Bose–Bose mixture on the three-leg ladder at filling 1/2 + 1/2

Each site of the infinite three-leg ladder (A sites on the middle leg, B sites on the outer two) holds any number of bosons a and b, with n = n_a + n_b. An A site (1/3 of all) has 2 middle bonds and 2 rung bonds, and a B site has 2 outer bonds and 1 rung bond.
H = −Σ_middle K_ij − Σ_outer K_ij − Σ_rung K_ij + Σ u_i, with K_ij = a_i†a_j + b_i†b_j + h.c. and u = 2n_a(n_a − 1) + 2n_b(n_b − 1) + 3n_a n_b.
Bound e, the lowest energy per site at mean density ⟨n_a⟩ = 1/2 and ⟨n_b⟩ = 1/2.

Bounds and percentage ranges are rounded outwards (lower ends down, upper ends up). Gaps and other percentages come from the printed numbers.

Anderson's bound writes H as a sum of overlapping cluster Hamiltonians h, each at least its lowest level. A chemical potential handles the density: replacing u by v = u + n shifts e by 1. Each h conserves N = Σ n, so small N can be diagonalized (levels at or near the minimum are rounded down, to certified floors). For the tail of large N, h is bounded by a sum of one-site floors, since ±K_ij ≤ n_i + n_j, and minimizing over the composition gives u ≥ (7/4)n² − 2n.
A middle bond has h = −K₁₂ + ¼(v₁ + v₂). On |a, b⟩, |ab, 0⟩ (symmetrized) it is [1/2, −2; −2, 5/4]. For N = 0…4 the lowest levels, with their (N_a, N_b), are 0, −0.75 (1, 0), −1.1599 (1, 1), −1.109 (2, 1), −0.69 (2, 2). For whole n the floor is 0.4375n² − 1.25n ≥ n − 2.8125 on each end, so h ≥ N − 5.625, which is at least −0.625 from N = 5 on.
An outer bond has h = −K₁₂ + (1/3)(v₁ + v₂). On |a, b⟩, |ab, 0⟩ (symmetrized) it is [2/3, −2; −2, 5/3]. For N = 0…3 the lowest levels, with their (N_a, N_b), are 0, −0.667 (1, 0), −0.8949 (1, 1), −0.514 (2, 1). For whole n the floor is (7/12)n² − (4/3)n ≥ 0.6n − 23/15 on each end, so h ≥ 0.6N − 46/15, which is at least −0.6667 from N = 4 on.
A rung bond, from A to B, has h = −K₁₂ + ¼v₁ + (1/3)v₂. On |0, ab⟩, |b, a⟩, |a, b⟩, |ab, 0⟩ it is [5/3, −1, −1, 0; −1, 7/12, 0, −1; −1, 0, 7/12, −1; 0, −1, −1, 5/4]. For N = 0…4 the lowest levels, with their (N_a, N_b), are 0, −0.709 (1, 0), −1.0334 (1, 1), −0.832 (2, 1), −0.21 (2, 2). For whole n the floor is 0.4375n² − 1.25n ≥ n − 2.8125 on A and (7/12)n² − (4/3)n ≥ n − 7/3 on B, so h ≥ N − 247/48, which is at least −0.1459 from N = 5 on.
So e ≥ −1 + 1/3 × (−1.1599) + 2/3 × (−0.8949) + 2/3 × (−1.0334) ≥ −2.673.

For the star of bonds around an A site, let h be 0.75u + 0.3n at the centre, plus the mean of 0.21u + 0.26n − K over its 2 middle neighbours, plus the mean of 0.54u + 0.32n − 1.52K over its 2 rung neighbours. For N = 0…8 the lowest levels, with their (N_a, N_b), are 0, −1.063 (1, 0), −1.759 (1, 1), −2.187 (2, 1), −2.471 (2, 2), −2.5891 (3, 2), −2.5883 (3, 3), −2.436 (4, 3), −2.17 (4, 4), and none is below −1.757 from there to N = 12. For whole n the floor is 1.3125n² − 3.72n ≥ 0.6n − 3.39 on the centre, 0.18375n² − 0.58n ≥ 0.6n − 1.88625 on each of 2 tips and 0.4725n² − 1.14n ≥ 0.6n − 1.59 on each of 2 tips, so h ≥ 0.6N − 10.3425, which is at least −2.5425 from N = 13 on.
For the star of bonds around a B site, let h be 0.46u + 0.3n at the centre, plus the mean of 0.27u + 0.43n − K over its 2 outer neighbours, plus 0.02u + 0.165n − 0.24K for its rung neighbour. For N = 0…7 the lowest levels, with their (N_a, N_b), are 0, −0.493 (1, 0), −0.755 (1, 1), −0.839 (2, 1), −0.8405 (2, 2), −0.758 (3, 2), −0.622 (3, 3), −0.419 (4, 3), and none is below −0.167 from there to N = 10. For whole n the floor is 0.805n² − 1.86n ≥ 0.3n − 1.355 on the centre, 0.23625n² − 0.555n ≥ 0.3n − 0.765 on each of 2 tips and 0.035n² − 0.115n ≥ 0.3n − 1.23 on one tip, so h ≥ 0.3N − 4.115, which is at least −0.815 from N = 11 on.
The stars add up to H with u replaced by u + 0.89n, so e ≥ −0.89 + 1/3 × (−2.5891) + 2/3 × (−0.8405) ≥ −2.314.

Trial states bound e from above. The best Gutzwiller product of one-site states that was found has probabilities P(0), P(1), … ≈ 0.285, 0.517, 0.177, 0.020, 0.001, <0.001, … with |⟨a⟩| = 0.65 and |⟨b⟩| = 0.65 on B, and 0.216, 0.489, 0.247, 0.044, 0.004, <0.001, … with |⟨a⟩| = 0.72 and |⟨b⟩| = 0.72 on A. From its unrounded amplitudes, on-site energy 1.017 and hopping −3.088 give e ≤ −2.071. Products of clusters of 2 sites, holding 1/2 of the middle bonds and 1/2 of the outer bonds, give −2.087. Matrix-product states of bond dimension 2, 4 and 8 give −2.121, −2.141 and −2.152.

In the table, a cluster's bonds first have equal weights within a class, each with its share of its ends. Then each u, n_a, n_b and bond gets its own weight. The chemical potential is optimized for every entry. Sectors up to the listed N (lower for a row's smaller clusters) are certified one by one, on symmetric states, which hold the lowest level by Perron–Frobenius. An asterisk means that the tail's floor is reached, so a higher N could do better. Gaps from the reweighted bounds to −2.152 are relative to T = 3.10, the size of the hopping energy in the matrix-product state.
clusters | sites | N ≤ | states in the largest sector | e ≥ (equal) | e ≥ (reweighted) | gap | seconds
bonds | 2, 2, 2 | 18 | 100 | −2.672 | −2.667 | 17% | 2
pairs of adjacent bonds of one class | 3, 3, 3 | 8 | 117 | −2.438 | −2.434 | 9.1% | 1
4-rings | 4 | 10 | 1568 | −2.356 | −2.356 | 6.6% | 1
stars | 5, 4 | 13 | 19100 | −2.324 | −2.314* | 5.2% | 19

For the stars, leaving the weights of n, of u or of the bonds unoptimized gives −2.318, −2.321 or −2.315. With all weights free, also making equivalent sites agree on every P(n) up to n = 4 gives −2.312. Thus −2.312 ≤ e ≤ −2.152, and the Gutzwiller bound is too high by 2.6% to 7.8% of T.

With the hopping scaled by s, using reweighted 4-rings:
s | e ≥ | Gutzwiller e ≤
1/4 | −0.235 | −0.066
1/2 | −0.842 | −0.613
3/4 | −1.577 | −1.315
5/4 | −3.157 | −2.854
3/2 | −3.971 | −3.654
2 | −5.620 | −5.283
As e is concave in s, the true hopping energy at s = 1 is at least (−5.62 + 2.152)/1 = −3.468 and at most (−2.152 + 0.842)/0.5 = −2.62.